Slowest relaxation of a stirred mixture of 3 species

N particles react by
2A ⇌ 2B, k = 1 forward, 9 back
A + C ⇌ 2B, k = 1 forward, 6 back
A + C ⇌ 2C, k = 2 forward, 3 back
at rates k·nn′/N, or k·n(n − 1)/N for like reactants. Bound the master equation's least nonzero decay rate Δ, over all compositions, as N → ∞.

All bounds are rounded outwards (lower ones down, upper ones up). The percentage width comes from the printed bounds.

Write dp/dt = −Hp/N. Detailed balance holds at A:B:C = 3:1:2, so H is similar to a sum of positive terms hᵢⱼ, one for each pair of particles. Two particles: H = [[2,0,−18,0], [0,3,−12,−6], [−2,−1,30,0], [0,−2,0,6]] on AA,AC,BB,CC; and H = 0 on any other pair. So a pair term has norm at most 31.641.

Upper bounds. The fractions obey a′ = −2a² − 3ac + 24b² + 3c², b′ = 2a² + 2ac − 30b², c′ = ac + 6b² − 3c². Near an equilibrium, linear observables are eigenfunctions up to an error of order 1/√N, so each nonzero eigenvalue x of the linearized dynamics is at least Δ. Its matrix is minus the Jacobian. For example, by composition A:B:C,
3:1:2 has [[18,−48,−3], [−16,60,−6], [−2,−12,9]]/6, x(2x² − 29x + 52) = 0, so Δ ≤ (29 − 5√17)/4 ≤ 2.0962.

Lower bounds. H² sums products of pair terms that coincide (≥ 0), share one particle (T) or are disjoint (R ≥ 0). If T + tR ≥ κH for n particles and some fixed t, averaging over the n-subsets of N particles gives T + tR(n − 3)/(N − 3) ≥ κH(N − 2)/(n − 2). For large N the left side is at most H², so Δ ≥ κ/(n − 2). For n = 3, κ is the least generalized eigenvalue away from the zero mode. On the classes of connected states on which H acts:
AAA,AAC,ABB,ACC,BBC,CCC: H = [[6,0,−18,0,0,0], [0,8,−12,−6,−18,0], [−6,−2,30,0,0,0], [0,−4,0,12,−12,−18], [0,−2,0,−2,30,0], [0,0,0,−4,0,18]], T = [[24,0,−72,0,0,0], [0,42,−60,−66,−36,108], [−24,−10,84,6,36,0], [0,−44,24,150,−36,−378], [0,−4,24,−6,12,18], [0,16,0,−84,24,252]], (κ − 4)(6κ⁴ − 123κ³ + 407κ² + 144κ − 624) = 0, κ = −1.190
AAB,ABC,BBB,BCC: H = [[2,0,−54,0], [0,3,−36,−6], [−2,−1,90,0], [0,−2,0,6]], T = [[72,36,−3240,0], [48,24,−2160,0], [−120,−60,5400,0], [0,0,0,0]], κ²(κ − 60) = 0, κ = 0
That proves nothing.
For n = 4, t = 1, κ is the least generalized eigenvalue away from the zero mode. On the classes of connected states on which H acts:
the 9 states connected to AAAA: κ = 0.8487
AAAB,AABC,ABBB,ABCC,BBBC,BCCC: H = [[6,0,−54,0,0,0], [0,8,−36,−6,−54,0], [−6,−2,90,0,0,0], [0,−4,0,12,−36,−18], [0,−2,0,−2,90,0], [0,0,0,−4,0,18]], T + R = [[240,72,−3456,0,0,0], [144,162,−2340,6,−3348,108], [−384,−130,5652,6,108,0], [0,4,72,198,−2268,−378], [0,−124,72,−126,5436,18], [0,16,0,−84,72,252]], 6κ⁵ − 867κ⁴ + 38987κ³ − 546860κ² + 2003136κ − 1636608 = 0, κ = 1.148
So Δ ≥ 0.424.

Lower bounds on Δ as n grows. Knabe's version uses only the n-particle gap ε and the pair term's norm, and the other columns are κ/(n − 2):
n | largest matrix | gap ε of H ≥ | Knabe (ε − 31.641)/(n − 2) | t = 0 | t = 1 | t = 100 | seconds
3 | 6 | 1.218 | none | fails (≈ −1.2) | fails (≈ −1.2) | fails (≈ −1.2) | 0.01
4 | 9 | 2.769 | none | fails (≈ −0.24) | 0.424 | 0.574 | 0.02
5 | 12 | 4.553 | none | 0.168 | 0.830 | 1.63 | 0.02
7 | 20 | 8.524 | none | 0.459 | 1.14 | 1.93 | 0.03
10 | 36 | 14.87 | none | 0.676 | 1.40 | 2.050 | 0.04
15 | 72 | 25.57 | none | 0.812 | 1.62 | 2.085 | 0.06
25 | 182 | 46.74 | 0.656 | 0.871 | 1.81 | 2.0927 | 0.3

So 2.0927 ≤ Δ ≤ 2.0962, a width of 0.17% of the upper bound. A worst state (uncertified) at n = 25, t = 100 has mean composition 49:16:35%, against 50:17:33% for the best equilibrium above.